Building T2′ squares by hand from pair amplitudes

Example 1: silanethione with its S–Si bond stretched to 2.70 Å, in cc-pVDZ

Silanethione (H₂SSi, SMILES S=[SiH2]), with its S–Si bond stretched from 1.98 to 2.70 Å. Its nuclei are fixed at these points, in Å:
S 0 0 1.403
Si 0 0 −1.297
H3 0 −1.184 −2.142
H4 0 1.184 −2.142
We keep 12 electrons in 36 delocalized RHF/cc-pVDZ orbitals, and freeze 20 core electrons. They are named by their main parts. Filled in Hartree–Fock: 1 = s(S) + σ(S–Si), 2 = s(S) − σ(S–Si) − σ(Si–H3) − σ(Si–H4), 3 = σ(Si–H3) − σ(Si–H4), 4 = σ(S–Si) − σ(Si–H3) − σ(Si–H4), 5 = py(S), 6 = px(S). Empty: 7 = px(Si), 8 = σ*(S–Si), 9 = σ*(Si–H3) − σ*(Si–H4), 10 = σ*(Si–H3) + σ*(Si–H4). Outer (empty, and beyond the valence shells): 11–19 = s, px, py, pz, dxy, dyz, dz², dxz, dx²−y² on S; 20–28 = s, px, py, pz, dxy, dyz, dz², dxz, dx²−y² on Si; 29–32 = s, px, py, pz on H3; 33–36 = s, px, py, pz on H4.

H is the Hamiltonian in these orbitals, defined by its integrals rounded to doubles, and E₀ is its lowest singlet energy, in this finite basis and not the continuum. Energies are in millihartree, measured from the Hartree–Fock energy, rounded to −687.50499 hartree. Hartree–Fock means the solution that our iterations reach, which need not be the lowest. Bounds are proved, rounding errors included, and other numbers are only computed. The bounds are rounded outwards, and the windows between them come from the printed numbers. A solve can stop short of its optimum, usually by under 0.1 millihartree, so two solves of the same program can differ slightly.

A lower bound L comes from a semidefinite program that writes H − L as a sum of squares, plus terms that vanish at this electron number and spin. The P, Q and G conditions supply the squares O†O in which O is a sum of terms a_p a_q (P), of terms a†_p a†_q (Q), or of terms a†_p a_q and a constant (G). The T2′ condition supplies (C + u)†(C + u) + (C + v)(C + v)†, whose three-body parts cancel. Here C is a sum of cubic terms a†_p a_q a_r, and u and v are sums of single annihilators. We use the doublet part of T2′, in which C has spin ½ and is a sum of terms E_pq a_r, where E_pq = a†_p↑ a_q↑ + a†_p↓ a_q↓. The dual program minimizes the energy over one- and two-electron density matrices that give the vanishing terms a zero mean and no allowed square a negative one. No real state need have these relaxed density matrices.

An upper bound comes from a trial state, for which we try two or more choices of orbitals and starting point, suggested by a rough solve with T2′, and keep the most promising. Apart from the bound, we compute the state's second-order perturbation correction, from a random sample of its terms if there are too many to sum.

A selected-CI trial state of about 500,000 determinants in natural orbitals gives E₀ ≤ −276.6, and second-order perturbation theory would lower its energy by 7.8. P, Q and G give E₀ ≥ −374.3, so the window between the bounds is 97.7 wide.

We try to raise that bound with squares whose cubic coefficients come from a formula. Let i and j be filled orbitals and a and b empty ones, and suppose that the ground state has the amplitude t_ij,ab on the excitation i↑ j↓ → a↑ b↓. To first order in t it is annihilated by a_a − Σ t_ij,ab E_bj a_i, and by the adjoint of a_i + Σ t_ij,ab E_jb a_a. So we make one T2′ square for each orbital, averaged over the two spins, with an adjustable scale κ. An empty orbital's has u = a_a, v = 0 and C = −κ Σ_ijb t_ij,ab E_bj a_i. A filled orbital's has u = 0, v = a_i and C = κ Σ_jab t_ij,ab E_jb a_a.

In order of the orbitals, the diagonal of the Fock matrix is f = −829, −740, −554, −390, −325, −322, −13, 67, 351, 375, 870, 769, 783, 835, 898, 903, 946, 896, 898, 448, 433, 473, 449, 552, 1086, 689, 541, 760, 565, 1568, 1847, 1723, 565, 1568, 1847, 1723. We put the Fermi level at −170, and weight each square by its orbital's distance w from that, times a common factor θ.

We compare three sources of amplitudes. One is first-order perturbation theory, t = −(ai|bj)/Δ with Δ = f_a + f_b − f_i − f_j. The others are ⟨a†_a↑ a†_b↓ a_j↓ a_i↑⟩ in the trial state, and in the relaxed density matrices of P, Q and G. Here are some large ones.
i,j → a,b | (ai|bj) | Δ | first order | trial state | relaxed
1,5 → 8,16 | −58 | 2124 | 0.027 | 0.027 | 0.042
2,2 → 10,10 | 61 | 2230 | −0.027 | −0.034 | −0.056
3,3 → 9,9 | 65 | 1810 | −0.036 | −0.046 | −0.061
3,3 → 10,10 | 70 | 1858 | −0.038 | −0.050 | −0.064
4,4 → 8,8 | 84 | 914 | −0.092 | −0.100 | −0.135
5,5 → 15,15 | 77 | 2446 | −0.031 | −0.037 | −0.042
5,5 → 16,16 | 77 | 2456 | −0.031 | −0.036 | −0.040
5,5 → 19,19 | 77 | 2446 | −0.031 | −0.036 | −0.043
6,4 → 7,8 | −40 | 766 | 0.052 | 0.135 | 0.138
6,4 → 8,7 | −4 | 766 | 0.005 | 0.051 | 0.059
6,6 → 7,7 | 30 | 618 | −0.049 | −0.110 | −0.116
6,6 → 8,8 | 19 | 778 | −0.024 | −0.033 | −0.040

On its own, a square can raise the bound only if it has a negative mean at those relaxed density matrices. In thousandths, for one spin, its mean is α − 2βκ + γκ², where α is the orbital's particle or hole number. This is least at κ = β/γ, which we round, or set to 0 if γ < 0.05. We keep the squares whose mean is then negative. We subtract them from H with their weights θw, and bound the rest with P, Q and G. The old relaxed density matrices are still allowed there, so the gain is at most −θ Σ w × mean, which we round up.

Amplitudes from perturbation theory.
orbital | w | α | β | γ | κ | mean
1 | 659 | 25.43 | 16.69 | 8.97 | 1.9 | −5.61
2 | 570 | 29.39 | 18.57 | 10.46 | 1.8 | −3.57
3 | 384 | 35.27 | 18.82 | 12.03 | 1.6 | 5.84
4 | 220 | 118.40 | 44.54 | 28.22 | 1.6 | 48.12
5 | 155 | 134.92 | 21.59 | 15.42 | 1.4 | 104.69
6 | 152 | 207.10 | 35.24 | 20.86 | 1.7 | 147.57
7 | 157 | 246.36 | 25.65 | 11.78 | 2.2 | 190.52
8 | 237 | 146.51 | 40.23 | 23.53 | 1.7 | 77.73
9 | 521 | 21.17 | 11.60 | 6.69 | 1.7 | 1.06
10 | 545 | 19.14 | 9.84 | 5.82 | 1.7 | 2.50
11 | 1040 | 4.32 | 3.28 | 2.46 | 1.3 | −0.05
12 | 939 | 5.89 | 3.81 | 3.56 | 1.1 | 1.82
15 | 1068 | 10.74 | 6.78 | 4.07 | 1.7 | −0.55
20 | 618 | 2.77 | 1.10 | 0.82 | 1.3 | 1.30
21 | 603 | 2.37 | 0.71 | 0.51 | 1.4 | 1.38
24 | 722 | 5.35 | 2.50 | 1.24 | 2.0 | 0.31
29 | 735 | 1.97 | 1.08 | 0.96 | 1.1 | 0.76
30 | 1738 | 1.50 | 0.89 | 0.64 | 1.4 | 0.26
The other outer orbitals add 5.8 to −Σ w × mean.
The gain is at most 12.2 θ.
θ | largest possible gain | E₀ ≥ | gain
0.05 | 0.7 | −373.8 | 0.5
0.1 | 1.3 | −373.4 | 0.9
0.2 | 2.5 | −373.4 | 0.9
0.4 | 4.9 | −376.8 | −2.5
0.3 | 3.7 | −374.4 | −0.1
0.25 | 3.1 | −373.7 | 0.6

Amplitudes from the trial state.
orbital | w | α | β | γ | κ | mean
1 | 659 | 25.43 | 19.32 | 10.06 | 1.9 | −11.67
2 | 570 | 29.39 | 23.20 | 13.92 | 1.7 | −9.26
3 | 384 | 35.27 | 25.30 | 18.20 | 1.4 | 0.10
4 | 220 | 118.40 | 64.14 | 48.01 | 1.3 | 32.77
5 | 155 | 134.92 | 24.42 | 17.41 | 1.4 | 100.67
6 | 152 | 207.10 | 61.20 | 45.66 | 1.3 | 125.15
7 | 157 | 246.36 | 53.29 | 41.02 | 1.3 | 177.13
8 | 237 | 146.51 | 62.07 | 46.40 | 1.3 | 63.54
9 | 521 | 21.17 | 14.62 | 9.16 | 1.6 | −2.16
10 | 545 | 19.14 | 12.96 | 8.63 | 1.5 | −0.32
11 | 1040 | 4.32 | 3.16 | 2.16 | 1.5 | −0.30
12 | 939 | 5.89 | 3.04 | 1.97 | 1.5 | 1.20
15 | 1068 | 10.74 | 6.80 | 3.61 | 1.9 | −2.07
20 | 618 | 2.77 | 1.38 | 0.90 | 1.5 | 0.66
21 | 603 | 2.37 | 0.92 | 0.61 | 1.5 | 0.98
24 | 722 | 5.35 | 3.20 | 1.82 | 1.8 | −0.27
29 | 735 | 1.97 | 1.32 | 1.08 | 1.2 | 0.36
30 | 1738 | 1.50 | 1.12 | 0.91 | 1.2 | 0.12
The other outer orbitals add 12.1 to −Σ w × mean.
The gain is at most 29.1 θ.
θ | largest possible gain | E₀ ≥ | gain
0.2 | 5.9 | −371.7 | 2.6
0.4 | 11.7 | −378.7 | −4.4
0.3 | 8.8 | −373.6 | 0.7
0.1 | 3.0 | −372.1 | 2.2
0.25 | 7.3 | −372.3 | 2.0
0.15 | 4.4 | −371.6 | 2.7

Amplitudes from the relaxed density matrices.
orbital | w | α | β | γ | κ | mean
1 | 659 | 25.43 | 39.62 | 35.23 | 1.1 | −19.11
2 | 570 | 29.39 | 40.74 | 35.60 | 1.1 | −17.16
3 | 384 | 35.27 | 37.51 | 34.85 | 1.1 | −5.08
4 | 220 | 118.40 | 82.60 | 73.17 | 1.1 | 25.22
5 | 155 | 134.92 | 35.19 | 31.29 | 1.1 | 95.36
6 | 152 | 207.10 | 72.41 | 59.66 | 1.2 | 119.23
7 | 157 | 246.36 | 61.52 | 50.80 | 1.2 | 171.86
8 | 237 | 146.51 | 80.00 | 70.90 | 1.1 | 56.30
9 | 521 | 21.17 | 23.86 | 21.46 | 1.1 | −5.36
10 | 545 | 19.14 | 20.68 | 18.85 | 1.1 | −3.55
11 | 1040 | 4.32 | 4.94 | 4.24 | 1.2 | −1.43
12 | 939 | 5.89 | 4.32 | 3.40 | 1.3 | 0.40
15 | 1068 | 10.74 | 11.65 | 9.39 | 1.2 | −3.70
20 | 618 | 2.77 | 2.19 | 1.93 | 1.1 | 0.29
21 | 603 | 2.37 | 1.48 | 1.21 | 1.2 | 0.56
24 | 722 | 5.35 | 5.86 | 5.03 | 1.2 | −1.47
29 | 735 | 1.97 | 1.74 | 1.63 | 1.1 | 0.11
30 | 1738 | 1.50 | 1.52 | 1.36 | 1.1 | −0.20
The other outer orbitals add 23.2 to −Σ w × mean.
The gain is at most 59.2 θ.
θ | largest possible gain | E₀ ≥ | gain
0.15 | 8.9 | −372.4 | 1.9
0.3 | 17.8 | −385.6 | −11.3
0.22 | 13.1 | −376.4 | −2.1
0.07 | 4.2 | −371.7 | 2.6
0.11 | 6.6 | −371.5 | 2.8
0.13 | 7.7 | −371.8 | 2.5

The best of these tries gains 2.8, with amplitudes from the relaxed density matrices and θ = 0.11. If the program may instead choose any squares of the same terms E_bj a_i and E_jb a_a, with any u and v, then E₀ ≥ −361.9, a window of 85.3. With all cubic terms, E₀ ≥ −291.0, a window of 14.4.

Example 2: selenium dioxide with its O1–Se and Se–O3 bonds stretched to 2.70 Å, in 6-31G

The definitions and methods carry over from above, with every symbol now referring to this example.

Selenium dioxide (O₂Se, SMILES O=[Se]=O, with its heavy atoms numbered from the left), with its O1–Se and Se–O3 bonds stretched from 1.57 to 2.70 Å. Its nuclei are fixed at these points, in Å:
O1 0 −2.204 1.061
Se 0 0 −0.499
O3 0 2.204 1.061
We keep 18 electrons in 29 localized RHF/6-31G orbitals, and freeze 32 core electrons. Filled in Hartree–Fock: 1 = s(O1), 2 = px(O1), 3 = p(O1), 4 = s(Se), 5 = py(Se), 6 = pz(Se), 7 = s(O3), 8 = px(O3), 9 = p(O3). Empty: 10 = p′(O1), 11 = px(Se), 12 = p′(O3). Outer (empty, and beyond the valence shells): 13–16 = s, px, py, pz on O1; 17–25 = s, px, py, pz, dxy, dyz, dz², dxz, dx²−y² on Se; 26–29 = s, px, py, pz on O3.

Energies are in millihartree, measured from the Hartree–Fock energy, rounded to −2548.73768 hartree.

A selected-CI trial state of about 2 million determinants in localized orbitals gives E₀ ≤ −448.8, and second-order perturbation theory would lower its energy by 1.0. P, Q and G give E₀ ≥ −572.6, so the window between the bounds is 123.8 wide.

In order of the orbitals, the diagonal of the Fock matrix is f = −1216, −541, −541, −886, −422, −415, −1216, −541, −541, 61, −102, 61, 1316, 1141, 1203, 1172, 355, 393, 448, 431, 3945, 3973, 3963, 3946, 3946, 1316, 1141, 1203, 1172. We put the Fermi level at −260, and weight each square by its orbital's distance w from that, times a common factor θ.

We compare three sources of amplitudes.
i,j → a,b | (ai|bj) | Δ | first order | trial state | relaxed
2,2 → 14,14: px(O1), px(O1) → outer px(O1), outer px(O1) | 154 | 3364 | −0.046 | −0.054 | −0.033
4,4 → 17,17: s(Se), s(Se) → outer s(Se), outer s(Se) | 34 | 2482 | −0.014 | −0.017 | −0.014
4,4 → 18,18: s(Se), s(Se) → outer px(Se), outer px(Se) | 26 | 2558 | −0.010 | −0.012 | −0.018
4,6 → 17,20: s(Se), pz(Se) → outer s(Se), outer pz(Se) | 35 | 2087 | −0.017 | −0.011 | −0.024
5,2 → 10,14: py(Se), px(O1) → p′(O1), outer px(O1) | 29 | 2165 | −0.013 | −0.012 | −0.007
6,5 → 10,12: pz(Se), py(Se) → p′(O1), p′(O3) | −2 | 959 | 0.002 | −0.026 | −0.028
6,6 → 10,12: pz(Se), pz(Se) → p′(O1), p′(O3) | −3 | 952 | 0.003 | −0.013 | −0.001
7,7 → 26,26: s(O3), s(O3) → outer s(O3), outer s(O3) | 103 | 5064 | −0.020 | −0.024 | −0.016
7,8 → 26,27: s(O3), px(O3) → outer s(O3), outer px(O3) | 114 | 4214 | −0.027 | −0.031 | −0.032
7,9 → 26,29: s(O3), p(O3) → outer s(O3), outer pz(O3) | −94 | 4245 | 0.022 | 0.013 | 0.028
8,7 → 26,27: px(O3), s(O3) → outer s(O3), outer px(O3) | 41 | 4214 | −0.010 | −0.015 | −0.024
8,8 → 26,26: px(O3), px(O3) → outer s(O3), outer s(O3) | 44 | 3714 | −0.012 | −0.016 | −0.014
8,9 → 27,28: px(O3), p(O3) → outer px(O3), outer py(O3) | 69 | 3426 | −0.020 | −0.011 | −0.013
8,9 → 27,29: px(O3), p(O3) → outer px(O3), outer pz(O3) | −99 | 3395 | 0.029 | 0.016 | 0.020

Amplitudes from perturbation theory.
orbital | w | α | β | γ | κ | mean
1 s(O1) | 956 | 10.38 | 4.75 | 2.98 | 1.6 | 2.81
2 px(O1) | 281 | 302.96 | 7.63 | 5.27 | 1.4 | 291.93
3 p(O1) | 281 | 283.34 | 5.55 | 5.05 | 1.1 | 277.24
4 s(Se) | 626 | 9.87 | 3.60 | 1.83 | 2.0 | 2.79
5 py(Se) | 162 | 285.58 | 7.75 | 4.08 | 1.9 | 270.86
6 pz(Se) | 155 | 309.16 | 5.73 | 3.44 | 1.7 | 299.62
7 s(O3) | 956 | 10.38 | 4.75 | 2.98 | 1.6 | 2.81
8 px(O3) | 281 | 302.96 | 7.63 | 5.27 | 1.4 | 291.93
9 p(O3) | 281 | 283.34 | 5.55 | 5.05 | 1.1 | 277.24
10 p′(O1) | 321 | 518.08 | 5.07 | 4.37 | 1.2 | 512.20
11 px(Se) | 158 | 674.82 | 5.21 | 2.62 | 2.0 | 664.46
12 p′(O3) | 321 | 518.08 | 5.07 | 4.37 | 1.2 | 512.20
13 outer s(O1) | 1576 | 7.92 | 3.67 | 2.44 | 1.5 | 2.40
14 outer px(O1) | 1401 | 7.76 | 4.99 | 3.36 | 1.5 | 0.35
17 outer s(Se) | 615 | 7.08 | 2.14 | 1.16 | 1.8 | 3.13
18 outer px(Se) | 653 | 6.92 | 0.77 | 0.33 | 2.3 | 5.12
21 outer dxy(Se) | 4205 | 0.19 | 0.08 | 0.06 | 1.3 | 0.08
The other outer orbitals add 0.0 to −Σ w × mean.
No mean is negative, so these can gain nothing.

Amplitudes from the trial state.
orbital | w | α | β | γ | κ | mean
1 s(O1) | 956 | 10.38 | 4.18 | 2.58 | 1.6 | 3.61
2 px(O1) | 281 | 302.96 | 5.06 | 4.77 | 1.1 | 297.60
3 p(O1) | 281 | 283.34 | 1.98 | 0.90 | 2.2 | 278.98
4 s(Se) | 626 | 9.87 | 3.01 | 1.39 | 2.2 | 3.35
5 py(Se) | 162 | 285.58 | 7.13 | 3.13 | 2.3 | 269.34
6 pz(Se) | 155 | 309.16 | 6.78 | 3.36 | 2.0 | 295.48
7 s(O3) | 956 | 10.38 | 4.18 | 2.58 | 1.6 | 3.61
8 px(O3) | 281 | 302.96 | 5.06 | 4.77 | 1.1 | 297.60
9 p(O3) | 281 | 283.34 | 1.98 | 0.90 | 2.2 | 278.98
10 p′(O1) | 321 | 518.08 | 6.29 | 3.36 | 1.9 | 506.31
11 px(Se) | 158 | 674.82 | 0.11 | 0.00 | 0.0 | 674.82
12 p′(O3) | 321 | 518.08 | 6.29 | 3.36 | 1.9 | 506.31
13 outer s(O1) | 1576 | 7.92 | 3.32 | 2.21 | 1.5 | 2.93
14 outer px(O1) | 1401 | 7.76 | 4.79 | 3.11 | 1.5 | 0.39
17 outer s(Se) | 615 | 7.08 | 1.41 | 0.73 | 1.9 | 4.36
18 outer px(Se) | 653 | 6.92 | 0.50 | 0.21 | 2.4 | 5.73
21 outer dxy(Se) | 4205 | 0.19 | 0.04 | 0.02 | 0.0 | 0.19
The other outer orbitals add 0.0 to −Σ w × mean.
No mean is negative, so these can gain nothing.

Amplitudes from the relaxed density matrices.
orbital | w | α | β | γ | κ | mean
1 s(O1) | 956 | 10.38 | 7.91 | 5.68 | 1.4 | −0.64
2 px(O1) | 281 | 302.96 | 38.72 | 26.38 | 1.5 | 246.16
3 p(O1) | 281 | 283.34 | 18.15 | 12.36 | 1.5 | 256.70
4 s(Se) | 626 | 9.87 | 8.10 | 5.18 | 1.6 | −2.79
5 py(Se) | 162 | 285.58 | 58.38 | 33.82 | 1.7 | 184.83
6 pz(Se) | 155 | 309.16 | 42.10 | 24.23 | 1.7 | 236.04
7 s(O3) | 956 | 10.38 | 7.91 | 5.68 | 1.4 | −0.64
8 px(O3) | 281 | 302.96 | 38.73 | 26.38 | 1.5 | 246.13
9 p(O3) | 281 | 283.34 | 18.15 | 12.36 | 1.5 | 256.70
10 p′(O1) | 321 | 518.08 | 58.92 | 35.68 | 1.7 | 420.87
11 px(Se) | 158 | 674.82 | 66.14 | 49.12 | 1.3 | 585.87
12 p′(O3) | 321 | 518.08 | 58.93 | 35.69 | 1.7 | 420.86
13 outer s(O1) | 1576 | 7.92 | 5.91 | 4.06 | 1.5 | −0.67
14 outer px(O1) | 1401 | 7.76 | 5.27 | 3.19 | 1.7 | −0.94
17 outer s(Se) | 615 | 7.08 | 4.45 | 3.07 | 1.4 | 0.64
18 outer px(Se) | 653 | 6.92 | 1.99 | 1.24 | 1.6 | 3.73
21 outer dxy(Se) | 4205 | 0.19 | 0.11 | 0.09 | 1.2 | 0.06
The other outer orbitals add 3.3 to −Σ w × mean.
The gain is at most 8.7 θ.
θ | largest possible gain | E₀ ≥ | gain
0.05 | 0.5 | −572.7 | −0.1
0.03 | 0.3 | −572.5 | 0.1
0.01 | 0.1 | −572.5 | 0.1
0.04 | 0.4 | −572.6 | 0.0
0.02 | 0.2 | −572.5 | 0.1

The best of these tries gains 0.1, with amplitudes from the relaxed density matrices and θ = 0.03. If the program may instead choose any squares of the same terms E_bj a_i and E_jb a_a, with any u and v, then E₀ ≥ −569.9, a window of 121.1. With all cubic terms, E₀ ≥ −485.9, a window of 37.1.